Casimir inequalities for a spin-(½, 2, ½) Heisenberg strip with three sites, one square and three pentagons per cell

Each cell n ∈ ℤ has spins aₙ, bₙ and cₙ of lengths ½, 2 and ½ (ħ = 1), and

H = Σₙ [2 (aₙ·bₙ + bₙ·aₙ₊₁ + cₙ·cₙ₊₁) + aₙ·cₙ + cₙ·aₙ₊₂].

Bound the ground-state energy per cell, e, in exact rationals by adding angular momenta.

Bounds and percentage ranges are rounded outwards (lower ends down, upper ends up), but a fraction's decimal after ≈ is rounded to the nearest. The gap and percentages come from the printed bounds.

Averaged over n, let x = ⟨aₙ·bₙ + bₙ·aₙ₊₁⟩/2, y = ⟨aₙ·cₙ + cₙ·aₙ₊₂⟩/2 and z = ⟨cₙ·cₙ₊₁⟩, so that e = 4x + 2y + 2z. A block here is two groups of spins, with one coupling inside each and one between them. The pairs in a group of total length A add up to [A(A + 1) − Σs(s + 1)]/2, and groups of lengths A ≥ B have a scalar product in [−B(A + 1), AB]. A block's lowest level, averaged over its images under the lattice's symmetries, is a linear inequality on the means, and a linear program combines these.

Single bonds give x ≥ −3/2, y ≥ −3/4 and z ≥ −3/4, so e ≥ −6 − 3/2 − 3/2 = −9.

Blocks of three spins:
- a₂·(b₁ + b₂) ≥ −½×(4 + 1), so x ≥ −5/4 (the last optimum had −3/2).
- c₁·(a₁ + a₃) ≥ −½×(1 + 1), so y ≥ −1/2 (was −3/4).
- c₂·(c₁ + c₃) ≥ −½×(1 + 1), so z ≥ −1/2 (was −3/4).
Then e = 4x + 2y + 2z ≥ −5 − 1 − 1 = −7. An optimal point is x = −5/4, y = −1/2, z = −1/2.

Blocks of four spins:
- a₂·(b₁ + b₂ + c₂) ≥ −½×(9/2 + 1), so 2x + y ≥ −11/4 (was −3).
- c₂·(c₁ + a₂ + c₃) ≥ −½×(3/2 + 1), so y + 2z ≥ −5/4 (was −3/2).
Then e = 2x + (2x + y) + (y + 2z) ≥ −5/2 − 11/4 − 5/4 = −13/2 = −6.5. An optimal point is x = −5/4, y = −1/4, z = −1/2. Such blocks of five or six gain nothing in x, y and z alone.

Bring in the uncoupled p = ⟨bₙ·cₙ + cₙ·bₙ₊₁⟩/2, q = ⟨bₙ·bₙ₊₁⟩ and r = ⟨bₙ·cₙ₊₁ + cₙ·bₙ₊₂⟩/2, which must cancel in the end:
- With b₁ + b₂ + c₂ of length ½, 3/2, 5/2, 7/2 or 9/2, 9 a₂·(b₁ + b₂ + c₂) + b₁·b₂ + b₁·c₂ + b₂·c₂ is at least −51/4, −63/4, −71/4, −75/4 or −75/4, so 18x + 9y + p + q + r ≥ −75/4.
- With c₁ + c₂ of length 0 or 1, −b₁·(c₁ + c₂) + 2 c₁·c₂ is at least 0 − 3/2 = −3/2 or −2 + 1/2 = −3/2, so 2z − p − r ≥ −3/2.
- b₁·b₂ ≤ 2×2, so q ≤ 4.
Then e = (2/9)(18x + 9y + p + q + r) + (14/9)z + (2/9)(2z − p − r) − (2/9)q ≥ −25/6 − 7/9 − 1/3 − 8/9 = −37/6 ≈ −6.1667. An optimal point is x = −7/6, y = −1/4, z = −1/2, p = 1/4, q = 4, r = 1/4.

All two-group blocks of up to six among nine consecutive spins (ordered a₁, b₁, c₁, a₂, …), with 16 unknowns, stay at −37/6. The uncoupled p, q and r were picked with hindsight, by trying subsets of the means in this program's certificate.

From above, take products of blocks in which two groups at full length are coupled to their least total spin. The projection theorem gives the moments, and a bond between blocks has their product. Periods of 1, 2 and 3 cells were searched.
- Single spins, repeated every two cells: point a₁, a₂, c₂ up and b₁, c₁, b₂ down. Then x = −1, y = (−2×1/4 + 2×1/4)/4 = 0 and z = −1/4, so e ≤ −9/2 = −4.5.
- Pairs, repeated every two cells: couple b₁ with a₁ to total spin 3/2, pointing up, so that ⟨a₁·b₁⟩ = −3/2, ⟨bᶻ₁⟩ = 9/5 and ⟨aᶻ₁⟩ = −3/10; likewise b₂ with a₂, pointing up; couple c₁ with c₂ to a singlet, so that ⟨c₁·c₂⟩ = −3/4. Then x = (−2×3/2 − 2×27/50)/4 = −51/50, y = 0 and z = (−3/4 + 0)/2 = −3/8, so e ≤ −483/100 = −4.83.
- Up to five spins, repeated every two cells: couple b₁ + b₂ (spin 4) with a₁ + a₂ (spin 1) to total spin 3, pointing up, so that, for example, ⟨a₁·b₁⟩ = −5/4, ⟨bᶻ₁⟩ = 15/8 and ⟨aᶻ₁⟩ = −3/8; couple c₁ with c₂ to a singlet, so that ⟨c₁·c₂⟩ = −3/4. Then x = (−3×5/4 − 45/64)/4 = −285/256, y = 0 and z = (−3/4 + 0)/2 = −3/8, so e ≤ −333/64 ≈ −5.2031.

Numerically, locally translation-invariant density matrices on 8 spins certify e ≥ −6.035 (2 s for the best cluster tried), and a matrix-product state of bond dimension 32 certifies e ≤ −5.884 (3 s). The gap between the rational bounds −37/6 and −333/64 is 0.964, about 16% of |e| ≈ 5.884. By the numerical bounds, the rational lower bound's own error is 13 to 30% of that gap.

The matrix-product state has x = −1.2302, y = −0.0515, z = −0.4303, p = 0.0972, q = 3.8166 and r = 0.1052 (uncertified). Its excess over −37/6, which includes its own error, is the sum of each inequality's slack times its multiplier:

inequality | slack | multiplier | product
18x + 9y + p + q + r ≥ −75/4 | 0.1619 | 2/9 | 0.0360
z ≥ −1/2 | 0.0697 | 14/9 | 0.1084
2z − p − r ≥ −3/2 | 0.4370 | 2/9 | 0.0971
q ≤ 4 | 0.1834 | 2/9 | 0.0408

These products, from the rounded means, add up to 0.2823.

With coupling J on the x and z bonds, e = 2Jx + 2y + Jz. Keep to coupled pairs. Other blocks then matter too:
- c₁·(a₁ + c₂ + a₃) ≥ −½×(3/2 + 1), so 2y + z ≥ −5/4.
- a₃·(c₁ + b₂ + c₃) ≥ −½×(3 + 1), so x + 2y ≥ −2.
- a₃·(c₁ + b₂ + b₃ + c₃) ≥ −½×(5 + 1), so x + y ≥ −3/2.
- c₂·(c₁ + a₂ + c₃ + a₄) ≥ −½×(2 + 1), so y + z ≥ −3/4.

J | optimal x, y, z | e ≥
0 to 2/3 | −1, −1/2, −1/4 | −1 − (9/4)J
2/3 to 4 | −5/4, −1/4, −1/2 | −1/2 − 3J